Lowest level of a dodecomino with attractive walls

· A B C D
E F G H ·
I J · · ·
K L · · ·

In the union of these 12 unit squares, a particle has the energy ∫|∇ψ|² + ∮αψ², so that ∂ψ/∂n + αψ = 0 on the boundary. Here α = −2 on every wall. Bound the lowest eigenvalue λ, in the continuum. How does λ respond to a change of one wall?

Bounds are rounded outwards (lower ones down, upper ones up). Gaps come from the printed bounds.

A constant ψ gives λ ≤ (−2×18)/12 = −3. Along a straight run of squares, the energy per unit probability is at least the lowest level of an interval with the same length and end coefficients.

direction | runs | length | α at the ends | level ≥
along x | ABCD, EFGH | 4 | −2, −2 | −4.006
along x | IJ, KL | 2 | −2, −2 | −4.266
along y | AFJL | 4 | −2, −2 | −4.006
along y | BG, CH | 2 | −2, −2 | −4.266
along y | D | 1 | −2, −2 | −5.757
along y | EIK | 3 | −2, −2 | −4.039

No square's two runs are cheaper than D's, so slicing gives λ ≥ −9.763.

From above, try a piecewise bilinear ψ with these corner values:

 ·  0  0  0  2 16
 0  0  0  0  1 16
 0  0  0  0  1  ·
 0  0  0  ·  ·  ·
 0  0  0  ·  ·  ·

Summed over A to L, ∫|∇ψ|² = (0 + 0 + 16 + 1264 + 0 + 0 + 0 + 6 + 0 + 0 + 0 + 0)/6 = 643/3 and ∫ψ² = (0 + 0 + 28 + 3388 + 0 + 0 + 0 + 12 + 0 + 0 + 0 + 0)/36 = 857/9. The integral of ψ² is 447 where α = −2. So λ ≤ −6117/857 ≤ −7.137.

Hersch's method gives each shared edge its own number p, and adds p∫ψ² over that edge to the energy on one side and −p∫ψ² on the other, which changes nothing in total. Each square then separates into intervals with these Robin coefficients at their ends (α at walls), and λ is at least the lowest square's level. The table gives each interval's two coefficients and its ground state, with rounded constants and coordinates measured within the square, and adds up the exact levels, each rounded down.

square | x ends: ground state | y ends: ground state | level ≥
A | (−2, −1.9): cosh(2.36(1−x) − 1.1) | (1.6, −2): cosh(2.01y + 1.1) | −5.570 − 4.033 = −9.603
B | (1.9, −2.3): cosh(2.30x + 1.2) | (1.6, −2): cosh(2.01y + 1.1) | −5.311 − 4.033 = −9.344
C | (2.3, −2.3): exp(2.3x) | (1.9, −2): cosh(2.00y + 1.8) | −5.290 − 4.008 = −9.298
D | (2.3, −2): sinh(1.99x + 1.3) | (−2, −2): cosh(2.40y − 1.2) | −3.980 − 5.757 = −9.737
E | (−2, −1.9): cosh(2.36(1−x) − 1.1) | (1.7, −2): cosh(2.01y + 1.2) | −5.570 − 4.024 = −9.594
F | (1.9, −2.6): cosh(2.60x + 0.93) | (2.3, −1.6): sinh(1.57y + 0.84) | −6.784 − 2.480 = −9.264
G | (2.6, −2.1): sinh(2.09x + 1.1) | (−2, −1.6): cosh(2.27(1−y) − 0.88) | −4.382 − 5.136 = −9.518
H | (2.1, −2): sinh(2.00x + 1.8) | (−2, −1.9): cosh(2.36(1−y) − 1.1) | −3.993 − 5.570 = −9.563
I | (−2, −2.3): cosh(2.55x − 1.1) | (1.3, −1.7): cosh(1.72y + 0.99) | −6.488 − 2.942 = −9.430
J | (2.3, −2): sinh(1.99x + 1.3) | (1.9, −2.3): cosh(2.30y + 1.2) | −3.980 − 5.311 = −9.291
K | (−2, −1.3): cosh(2.20(1−x) − 0.68) | (−2, −1.3): cosh(2.20(1−y) − 0.68) | −4.842 − 4.842 = −9.684
L | (1.3, −2): cosh(2.02x + 0.77) | (−2, −1.9): cosh(2.36(1−y) − 1.1) | −4.062 − 5.570 = −9.632

Hence λ ≥ −9.737, set by D. Subdividing tightens this. Each row below uses the optimal p on its grid for the lower bound, and Rayleigh–Ritz with piecewise biquadratic functions for the upper one. Graded parts grow as 1:3:5:… from both ends.

parts per side | numbers p | functions | lower | upper | gap/(−upper) | time
1 | 15 | 67 | −9.730 | −9.621 | 1.1% | 8 ms
2 equal | 78 | 229 | −9.713 | −9.690 | 0.24% | 30 ms
4 graded | 348 | 841 | −9.7058 | −9.7010 | 0.049% | 50 ms
8 graded | 1464 | 3217 | −9.70389 | −9.70297 | 0.0095% | 0.2 s
16 graded | 6000 | 12577 | −9.70336 | −9.70314 | 0.0023% | 0.8 s

With a single wall changed, the same two methods give these enclosures of λ, for seven of the ten walls.

wall | α | lower | upper
bottom of D | −2 → 0 | −8.268 | −8.267
left of A | −2 → 0 | −9.704 | −9.703
bottom of KL | −2 → 0 | −9.704 | −9.703
top of ABCD | −2 → 0 | −8.267 | −8.266
right of D | −2 → 0 | −8.268 | −8.267
right of JL | −2 → 0 | −9.704 | −9.703
left of EIK | −2 → 0 | −9.704 | −9.703